Energy bounds for the spin-½ XX–Ising chain with bonds from the substitution A → AB, B → AABB

An infinite chain has spins Sₙ of length ½ (ħ = 1). A bond of type A adds SˣₙSˣₙ₊₁ + SʸₙSʸₙ₊₁ to H, and one of type B adds 0.5 SᶻₙSᶻₙ₊₁. The letters are those of the infinite word that A → AB, B → AABB generates. Bound the ground-state energy per site, e.

Bounds are rounded outwards (lower ones down, upper ones up). Gaps come from the printed bounds.

The word begins ABAABBABABAABBAABBABAABB. The letter counts transform by [[1, 2], [1, 2]], with leading eigenvalue 3, so A and B have frequencies 1/2 and 1/2. Counting longer words in the substituted ones gives theirs likewise. Share each term equally among the windows of three spins that hold it. H is the sum of the windows' operators, so e is at least the mean of their lowest levels.

bonds | frequency | operator | lowest level
AA | 1/6 | 0.5 (Sˣ₁Sˣ₂ + Sʸ₁Sʸ₂) + 0.5 (Sˣ₂Sˣ₃ + Sʸ₂Sʸ₃) | −√2/4 ≈ −0.3536
AB | 1/3 | 0.5 (Sˣ₁Sˣ₂ + Sʸ₁Sʸ₂) + 0.25 Sᶻ₂Sᶻ₃ | −√17/16 ≈ −0.2577
BA | 1/3 | 0.25 Sᶻ₁Sᶻ₂ + 0.5 (Sˣ₂Sˣ₃ + Sʸ₂Sʸ₃) | −√17/16 ≈ −0.2577
BB | 1/6 | 0.25 Sᶻ₁Sᶻ₂ + 0.25 Sᶻ₂Sᶻ₃ | −0.125

So e ≥ −0.2516.

On four spins equal shares give −0.2451. Shares may depend on the word, if they still add up along the chain. These optimized and rounded ones do better:

bonds | frequency | operator | lowest level
AAB | 1/6 | 0.4 (Sˣ₁Sˣ₂ + Sʸ₁Sʸ₂) + 0.5 (Sˣ₂Sˣ₃ + Sʸ₂Sʸ₃) + 0.2 Sᶻ₃Sᶻ₄ | −0.3444
ABA | 1/6 | 0.1 (Sˣ₁Sˣ₂ + Sʸ₁Sʸ₂) + 0.1 Sᶻ₂Sᶻ₃ + 0.1 (Sˣ₃Sˣ₄ + Sʸ₃Sʸ₄) | −√17/40 ≈ −0.1031
ABB | 1/6 | 0.1 (Sˣ₁Sˣ₂ + Sʸ₁Sʸ₂) + 0.3 Sᶻ₂Sᶻ₃ | −√13/40 ≈ −0.0901
BAA | 1/6 | 0.2 Sᶻ₁Sᶻ₂ + 0.5 (Sˣ₂Sˣ₃ + Sʸ₂Sʸ₃) + 0.4 (Sˣ₃Sˣ₄ + Sʸ₃Sʸ₄) | −0.3444
BAB | 1/6 | 0.2 Sᶻ₁Sᶻ₂ + 0.8 (Sˣ₂Sˣ₃ + Sʸ₂Sʸ₃) + 0.2 Sᶻ₃Sᶻ₄ | −√17/10 ≈ −0.4123
BBA | 1/6 | 0.3 Sᶻ₂Sᶻ₃ + 0.1 (Sˣ₃Sˣ₄ + Sʸ₃Sʸ₄) | −√13/40 ≈ −0.0901

So e ≥ −0.2308.

On five spins equal shares give −0.2382. These optimized and rounded ones do better:

bonds | frequency | operator | lowest level
AABB | 1/6 | 0.2 (Sˣ₁Sˣ₂ + Sʸ₁Sʸ₂) + 0.3 (Sˣ₂Sˣ₃ + Sʸ₂Sʸ₃) + 0.2 Sᶻ₃Sᶻ₄ | −0.2037
ABAA | 1/9 | 0.2 (Sˣ₁Sˣ₂ + Sʸ₁Sʸ₂) + 0.4 Sᶻ₂Sᶻ₃ + 0.7 (Sˣ₃Sˣ₄ + Sʸ₃Sʸ₄) + 0.5 (Sˣ₄Sˣ₅ + Sʸ₄Sʸ₅) | −0.5466
ABAB | 1/18 | 0.2 (Sˣ₁Sˣ₂ + Sʸ₁Sʸ₂) + 0.2 Sᶻ₂Sᶻ₃ + 0.4 (Sˣ₃Sˣ₄ + Sʸ₃Sʸ₄) | −√37/20 ≈ −0.3041
ABBA | 1/6 | 0 | 0
BAAB | 1/6 | 0.1 (Sˣ₂Sˣ₃ + Sʸ₂Sʸ₃) + 0.2 (Sˣ₃Sˣ₄ + Sʸ₃Sʸ₄) + 0.3 Sᶻ₄Sᶻ₅ | −0.1517
BABA | 1/6 | 0.2 Sᶻ₁Sᶻ₂ + 0.4 (Sˣ₂Sˣ₃ + Sʸ₂Sʸ₃) + 0.1 Sᶻ₃Sᶻ₄ | −√73/40 ≈ −0.2136
BBAA | 1/18 | 0.5 Sᶻ₂Sᶻ₃ + 0.7 (Sˣ₃Sˣ₄ + Sʸ₃Sʸ₄) + 0.5 (Sˣ₄Sˣ₅ + Sʸ₄Sʸ₅) | −0.4930
BBAB | 1/9 | 0.3 Sᶻ₂Sᶻ₃ + 0.4 (Sˣ₃Sˣ₄ + Sʸ₃Sʸ₄) | −√73/40 ≈ −0.2136

So e ≥ −0.2236.

From above, cut the chain into blocks in symmetrized ground states, so that cut bonds average to zero. For example, open blocks have ground energies −0.500 for A, −0.125 for B, −0.782 for AAB, −1.008 for ABA, −0.640 for ABB and −0.559 for BAB. Optimized cuts give e ≤ −0.187 for blocks of up to 2 spins, −0.2140 for 4, −0.2158 for 6, −0.2185 for 8, −0.2191 for 10, −0.2196 for 12 and −0.2197 for 14. With up to six, the main blocks are AABBA (67% of the spins) and ABAAB (33%). After 6 substitutions A and B become blocks of 486 and 972 spins that tile the chain with the frequencies of A and B. On them, matrix-product states of bond dimension 16 have energies of at most −107.38 and −214.80, so the mean energy over the mean length gives e ≤ −0.22097.

In the optimized lower bounds below, each window may pass to the next any operator on their common spins, which can beat the shares printed above. A gap is the distance to −0.22097, as a fraction of |e| ≈ 0.22097.

spins | words | equal shares | gap | optimized | gap | time
3 | 4 | −0.2516 | 14% | −0.2516 | 14% | 0.1 s
4 | 6 | −0.2451 | 11% | −0.2265 | 2.5% | 0.4 s
5 | 8 | −0.2382 | 7.8% | −0.22168 | 0.32% | 0.9 s
6 | 10 | −0.235 | 6.3% | −0.22155 | 0.26% | 2 s

Hence −0.22155 ≤ e ≤ −0.22097. The lower bound comes from the optimized windows of six spins in this table, by a separate certificate that is not printed.